Size consistency of a 2-RDM bound: the π electrons of carbonyl ylide with its O–C3 bond stretched to 1.70 Å, far from one C–C π bond and one C–C σ bond of 1-azabutadiene with its H5–C1–C2–C3 dihedral at 100°

A. Carbonyl ylide (C₂H₄O, SMILES C=[O+][CH2-], with its heavy atoms numbered from the left), with its O–C3 bond stretched from 1.29 to 1.70 Å. Bond lengths in Å: C1–O 1.28. We keep 4 electrons in 3 localized RHF/6-31G* orbitals, and freeze the other 20. Filled in the mean field: 1 = π(C1–O), 2 = p(C3). Empty: 3 = π*(C1–O).

B. 1-azabutadiene (C₃H₅N, SMILES C=CC=N, with its heavy atoms numbered from the left), turned about its C1–C2 bond so that the dihedral H5–C1–C2–C3 is 100° (from 180°). Bond lengths in Å: C1–C2 1.33; C2–C3 1.46. We keep 4 electrons in 4 atom-centred combinations of RHF/6-31G* orbitals, and freeze the other 26. They are 4 = sp(C2→C3), 5 = sp(C3→C2), 6 = p(C1), 7 = p(C2).

H = Σ h_pq E_pq + ½ Σ (pq|rs)(E_pq E_rs − δ_qr E_ps), where E_pq = a_p†a_q + b_p†b_q, and a and b annihilate up and down electrons. Our bounds are for this finite model, defined by these rounded integrals, with h_pq = h_qp, (pq|rs) = (qp|rs) = (rs|pq) and all others zero. All energies are in millihartree.
h11 = −1692, h22 = −1240, h33 = −1213, h44 = −1862, h55 = −1620, h66 = −1227, h77 = −1663, h12 = −82, h13 = 181, h23 = 5, h45 = −535, h46 = −68, h47 = −21, h56 = 23, h57 = −91, h67 = −111
(11|11) = 592, (11|22) = 272, (11|33) = 489, (22|22) = 472, (22|33) = 278, (33|33) = 491, (44|44) = 818, (44|55) = 522, (44|66) = 318, (44|77) = 601, (55|55) = 833, (55|66) = 249, (55|77) = 391, (66|66) = 580, (66|77) = 329, (77|77) = 594
(12|12) = 15, (13|13) = 143, (23|23) = 62, (45|45) = 15, (46|46) = 3, (47|47) = 66, (56|56) = 3, (57|57) = 7, (67|67) = 6
(11|12) = 11, (11|13) = −112, (11|23) = −64, (22|12) = 24, (22|13) = −26, (22|23) = 85, (33|12) = −15, (33|13) = −7, (33|23) = −70, (44|45) = 21, (44|46) = −15, (44|47) = 10, (44|56) = −2, (44|57) = 4, (44|67) = −19, (55|45) = 22, (55|46) = −10, (55|47) = 19, (55|56) = −2, (55|57) = 11, (55|67) = 1, (66|45) = −2, (66|46) = 2, (66|47) = 9, (66|56) = 6, (66|57) = −2, (66|67) = −16, (77|45) = 2, (77|46) = −4, (77|47) = 15, (77|56) = 1, (77|57) = 1, (77|67) = −15
(12|13) = −39, (12|23) = 17, (13|23) = −21, (45|46) = −2, (45|47) = 2, (45|56) = −1, (45|57) = 2, (45|67) = 1, (46|47) = −5, (46|67) = 1, (47|56) = 4, (47|57) = 6, (56|57) = 3, (56|67) = −1

A and B are so far apart that they don't interact, but we treat them as one system, with one electron removed, so N = 7. Does the error of a lower bound add over the two, and how cheaply can we bound the energy E of the lowest doublet to within 0.3, using no density matrix that covers a whole molecule? The variational 2-RDM (two-electron reduced density matrix) lower bound, or bootstrap, is a semidefinite program. Its unknowns are the one- and two-body moments (expectation values), and it minimizes ⟨H⟩ under conditions that the true state meets. The moments that it finds, the minimizer, need not be those of any state. They can be taken real, and averaged over spin rotations, the changes of orbitals' signs that leave H unchanged and a common phase of A's orbitals. For an open shell, averaging over rotations makes the program smaller but the bound weaker. We start with the sum rules ⟨N⟩ = 7, ⟨E_pq N⟩ = 7⟨E_pq⟩ and ⟨S²⟩ = ¾, and with ⟨O†O⟩ ≥ 0 for every O that removes two electrons (the P condition), adds two (Q) or moves one (G). At each step we try further conditions, going on to larger ones, up to a limit, if none gains much. We shortlist them by their results, and from that list keep the cheapest that meets the target, or else the cheapest that gains at least half as much as the best.

For orbital 1, say, α1 = a1†a1, β1 = b1†b1, α1′ = 1 − α1, n1 = E11, m1 = 2 − n1, q1 = n1 − 1, S1 is its spin, and z1, s1 and d1 project on zero, single and double occupation. A configuration lists the number of electrons in each orbital. The upper bound comes from a trial state, here the lowest doublet eigenvector, at −8618.088. Its main configurations, with their weights rounded down, are 2101111 37.2%, 2102011 14.3%, 2100211 13.2%, 2101102 8.7%, 2101120 6.3%, 2100202 3.5%. Numbers are computed in floating point unless they are called proved. Proved bounds are rounded outwards. Unproved energies and gains can be off by 1 in their last digit, as we round them so that they add up. Working uses the printed numbers, an expectation value given without working uses the unrounded moments, and a 0 may be a small number rounded.

The best way to share the electrons is A with 3 electrons and spin ½, at −3554.367, and B with 4 electrons and spin 0, at −5063.721. On each alone, P, Q and G leave gaps of 0.330 and 1.286, which add up to 1.616. H has no terms that link A and B, so equally good minimizers can differ in the moments that do, and a difference or violation there may cost no energy.

Step 1. P, Q and G give −8624.432, which leaves a gap of 6.344. We show a few of the moments, rounded, in units of 10⁻⁴. We mostly pick ones that differ a lot from the trial state's, or that a test below depends on.
moment | meaning | trial state | minimizer
q2 | excess electrons in p(C3) of A | −387 | 496
q6 | excess electrons in p(C1) of B | −436 | −748
q7 | excess electrons in p(C2) of B | 428 | 68
s2 | p(C3) of A singly occupied | 9429 | 8663
m1n3 | holes in π(C1–O) of A times electrons in π*(C1–O) of A | 1080 | 1363
S2·S3 | spin correlation of p(C3) of A and π*(C1–O) of A | −6 | −183
E31² | a pair from π(C1–O) of A to π*(C1–O) of A | −3071 | −3402
Against the trial state, the minimizer changes the terms of H that move no electrons by −12.08. Among the others, it saves most on moving a pair from π(C1–O) of A to π*(C1–O) of A (−4.74), then a pair from p(C3) of A to π*(C1–O) of A (−4.14), then an electron from π(C1–O) of A to π*(C1–O) of A (−2.79).

From the trial state to the minimizer, A's mean number of electrons goes 3.0000 → 3.0734, its variance 0.0000 → 0.0112 and its squared spin 0.7500 → 0.6330. A's energy changes by −25.021, and B's by +18.677.

At each step we separately build a bound on each molecule's own energy, and may reserve a numbered test for one of them, even if other kinds of test promise more. To find the other numbered tests, we scan thousands of simple inequalities at the minimizer, and pick a few that it breaks, favouring short ones with a large estimated gain.

(1) An odd number of electrons in molecule A leaves a net spin. With Y = m1 − q2 − n3 and T = S1 + S2 + S3, Y + 2Tz is odd, so its square is at least 1, and averaging over rotations gives 3Y² + 4T² ≥ 3.
⟨Y²⟩ = ⟨1 + m1 + n3 + 2 z1 − s2 + 2 d3 − 2 m1q2 − 2 m1n3 + 2 q2n3⟩ = 10000 + 858 + 1096 + 2(320) − 8663 + 2(454) − 2(311) − 2(1363) + 2(−663) = 165
⟨T²⟩ = ⟨¾ s1 + ¾ s2 + ¾ s3 + 2 S1·S2 + 2 S1·S3 + 2 S2·S3⟩ = ¾(218) + ¾(8663) + ¾(188) + 2(−56) + 2(3) + 2(−183) ≈ 6330
⟨3Y² + 4T² − 3⟩ = 3(165) + 4(6330) − 30000 = −4185, which is impossible. The trial state gives 0.

(2) X = q2 + n3 − m1, the electrons in molecule A less 3, takes integer values, so X² ≥ X.
⟨X⟩ = ⟨q2 + n3 − m1⟩ = 496 + 1096 − 858 = 734
⟨X²⟩ = ⟨1 + m1 + n3 + 2 z1 − s2 + 2 d3 − 2 m1q2 − 2 m1n3 + 2 q2n3⟩ = 10000 + 858 + 1096 + 2(320) − 8663 + 2(454) − 2(311) − 2(1363) + 2(−663) = 165
⟨½X(X − 1)⟩ = ½(165) − ½(734) = −284.5, which is impossible. The trial state gives 0.

(3) Let F be the part of H on molecule B.
Diagonalizing it for each number of electrons and spin that can occur there, and rounding down to eighths, shows that F is at least: (0, 0) 0, (1, ½) −2300.5, (2, 0) −3881.5, (2, 1) −3536, (3, ½) −4670, (3, 3/2) −4139.5, (4, 0) −5063.75, (4, 1) −4916.625, (4, 2) −4062, (5, ½) −4849.625, (5, 3/2) −4183.75, (6, 0) −4192.75, (6, 1) −3746.25, (7, ½) −2652.75, (8, 0) −479.
With X = n4 + n5 + n6 + n7 − 4, it follows that F ≥ L = −5064 − 394 X. This is a subsystem constraint.
As plain numbers, the minimizer has ⟨F⟩ = −5045.04 and ⟨X⟩ = −0.0734, so ⟨F − L⟩ = −5045.04 + 5064 + 394(−0.0734) ≈ −9.96, which is impossible. The trial state gives 0.28.

Erdahl's T1 condition is ⟨O†O + OO†⟩ ≥ 0 for any sum O of products of three annihilators. The three-body terms cancel. T2 is like T1, but for products of a creator followed by two annihilators. Braces limit O to some orbitals. Three sets in braces give the orbitals for each of O's three factors. Doublet or quartet limits O to that spin. We can ask that a few orbitals have a positive reduced density matrix, with only the electron numbers and spins that the other orbitals can complete. Its higher moments are new unknowns, shared with any other condition on those orbitals.
A condition's cost is its number of Lagrange multipliers: one for an equation or inequality, and r(r + 1)/2 for each spin block with r rows, which makes 3724 for P, Q and G. Its least eigenvalue is that of its matrix at the current minimizer, in the moments' units, with a row for each distinct product of operators. Its gain is the rise in the bound when we add it and solve again. A density matrix has a row for each allowed state. Higher moments are chosen to make the least eigenvalue as large as possible, even where kept conditions share them.
We usually include T1 or T2 on one whole molecule, drawn at random. To search for good orbitals for another condition, we estimate the gains of many choices, solve with up to three of the most promising, and list the best. Other candidates may just take the orbitals of a numbered test. In all we solve with 14 conditions, and list 9.
condition | cost | least eigenvalue | gain
(3) alone | 1 | – | 5.138
(1) for every choice of orbitals | 35 | – | 1.239
(2) for every choice of orbitals | 35 | – | 3.781
T2 on {2,3}†{1}{1,2,3} | 65 | −121 | 0.750
T1 on {4,7}{5,6}{6,7} | 88 | −139 | 3.432
density matrix of {2,3,7} | 105 | −12 | 1.129
doublet T1 on {6,7}{4,5,6}{4,5,7} | 171 | −140 | 3.751
density matrices of {2,3,4}, {2,3,5} and {2,3,7} | 315 | −12 | 1.129
T2 on {1,2,3} | 423 | −207 | 1.376
We keep (3) alone, and the gap falls to 1.206.

Step 2.
moment | meaning | trial state | minimizer
m1n3 | holes in π(C1–O) of A times electrons in π*(C1–O) of A | 1080 | 1148
m1q2 | holes in π(C1–O) of A times excess electrons in p(C3) of A | 106 | 261
S2·S6 | spin correlation of p(C3) of A and p(C1) of B | 0 | 156
S2·S7 | spin correlation of p(C3) of A and p(C2) of B | 0 | 136
E32 | an electron from p(C3) of A to π*(C1–O) of A | 1979 | 1850

A's mean number of electrons goes 3.0000 → 3.0056, its variance 0.0000 → 0.0024 and its squared spin 0.7500 → 0.6864. A's energy changes by −3.121, and B's by +1.915.

(4) Let T = S1 + S2 + S3, the spin of molecule A, and R = S − T. They must couple to spin ½, so T·S = ½(S² + T² − R²) is 0 if T² = 0, and otherwise has these ranges: T² = ¾, −¼ to ¾; T² = 2, −½ to 1; T² = 15/4, −¾ to 5/4. So T² − T·S ≥ 0.
⟨T·R⟩ = ⟨S1·S4 + S1·S5 + S1·S6 + S1·S7 + S2·S4 + S2·S5 + S2·S6 + S2·S7 + S3·S4 + S3·S5 + S3·S6 + S3·S7⟩ = 0 + 0 + 1 + 0 + 3 + (−31) + 156 + 136 + 0 + 0 + 3 + 3 = 271
With T·S = T² + T·R, ⟨T² − T·S⟩ = ⟨−T·R⟩ = −271, which is impossible. The trial state gives 0.

(5) An odd number of electrons in p(C3) of A, p(C1) of B and p(C2) of B leaves a net spin. With Y = q2 + q6 + q7 and T = S2 − S6 − S7, Y + 2Tz is odd, so 3Y² + 4T² ≥ 3.
⟨Y²⟩ = ⟨3 − s2 − s6 − s7 + 2 q2q6 + 2 q2q7 + 2 q6q7⟩ = 30000 − 9272 − 7247 − 7232 + 2(−20) + 2(−42) + 2(−2729) = 667
⟨T²⟩ = ⟨¾ s2 + ¾ s6 + ¾ s7 − 2 S2·S6 − 2 S2·S7 + 2 S6·S7⟩ = ¾(9272) + ¾(7247) + ¾(7232) − 2(156) − 2(136) + 2(−5361) ≈ 6507
⟨3Y² + 4T² − 3⟩ = 3(667) + 4(6507) − 30000 = −1971, which is impossible. The trial state gives 239.

(6) This tests the spins and occupations of molecule A with the T1 operators u = a1a2b3 and v = b1a2a3, writing (u,v) for ⟨u†v + vu†⟩.
(u,u) = ⟨α1α2β3 + α1′α2′β3′⟩ = ⟨¼ m1 + ¼ n3 − ¼ m1q2 − ¼ m1n3 + ¼ q2n3 + ⅓ S1·S2 − ⅓ S1·S3 − ⅓ S2·S3⟩ = ¼(689) + ¼(1019) − ¼(261) − ¼(1148) + ¼(−405) + ⅓(−108) − ⅓(−18) − ⅓(−103) ≈ −22.2, which is already impossible
(v,v) = ⟨β1α2α3 + β1′α2′α3′⟩ = ⟨¼ m1 + ¼ n3 − ¼ m1q2 − ¼ m1n3 + ¼ q2n3 − ⅓ S1·S2 − ⅓ S1·S3 + ⅓ S2·S3⟩ = ¼(689) + ¼(1019) − ¼(261) − ¼(1148) + ¼(−405) − ⅓(−108) − ⅓(−18) + ⅓(−103) ≈ −18.8, which is already impossible
(u,v) = ⟨−a1†b3†b1a3⟩ = ⟨⅔ S1·S3⟩ = ⅔(−18) = −12
For O = u + v, (O,O) = −22.2 + (−18.8) + 2(−12) = −65, which is impossible. The trial state gives 2.

We solve with 15 conditions, and list 11.
condition | cost | least eigenvalue | gain
(6) alone | 1 | – | 0.274
(5) alone | 1 | – | 0.000
(4) alone | 1 | – | 0.011
(2) for every choice of orbitals | 35 | – | 0.049
(4) for every choice of orbitals | 35 | – | 0.011
doublet T1 on {1,2,3} | 36 | −73 | 0.895
T1 on {1,2,3} | 37 | −103 | 0.927
density matrix of {2,3,7} | 105 | −7.3 | 0.597
density matrix of {2,6,7} | 105 | −16 | 0.000
T1 on {1,2,3,6} | 220 | −103 | 0.927
T2 on {4,5,6,7} | 2380 | −31 | 0.000
The last addition has cut the gain of (2) for every choice of orbitals from 3.781 to 0.049. We keep T1 on {1,2,3}, and the gap falls to 0.279.

In place of our additions, the density matrices of {1,2,3} and {4,5,6,7} would treat each molecule exactly, cost 1048 and leave 0.000. Since H conserves A's number of electrons, we could also fix it with further sum rules, and take the least of the bounds for all possible numbers. For those nearest the trial state's, P, Q and G alone then give −7712.192 for 2, −8619.900 for 3 and −8450.732 for 4.

T2′ extends T2 by letting each of its two squares add its own single annihilators, on any of the same orbitals, to O.
Our two additions cost 38, and meet the target. Leaving out each addition in turn would lose 2.582 and 0.927. For comparison, P, Q and G would leave 0.327 with all of T1 at a cost of 6958, or 0.530 with all of T2′ at a cost of 74781.

For the member of the multiplet with Sz = S, which S₊ annihilates, instead of the average over rotations, P, Q and G alone would cost 10675 and leave an energy gap of 3.517.

For the conditions that we kept, the Lagrange multipliers write H as a constant plus terms with nonnegative expectation values (a sum-of-squares certificate, too long to print). Rounding them and the trial state, checking in exact arithmetic and rounding the result outwards proves −8618.367 ≤ E ≤ −8618.087.
Evaluating the certificate in the trial state shows where the remaining gap is, rounded so as to add up: 0.279 in (3). The other conditions have under 0.001 each.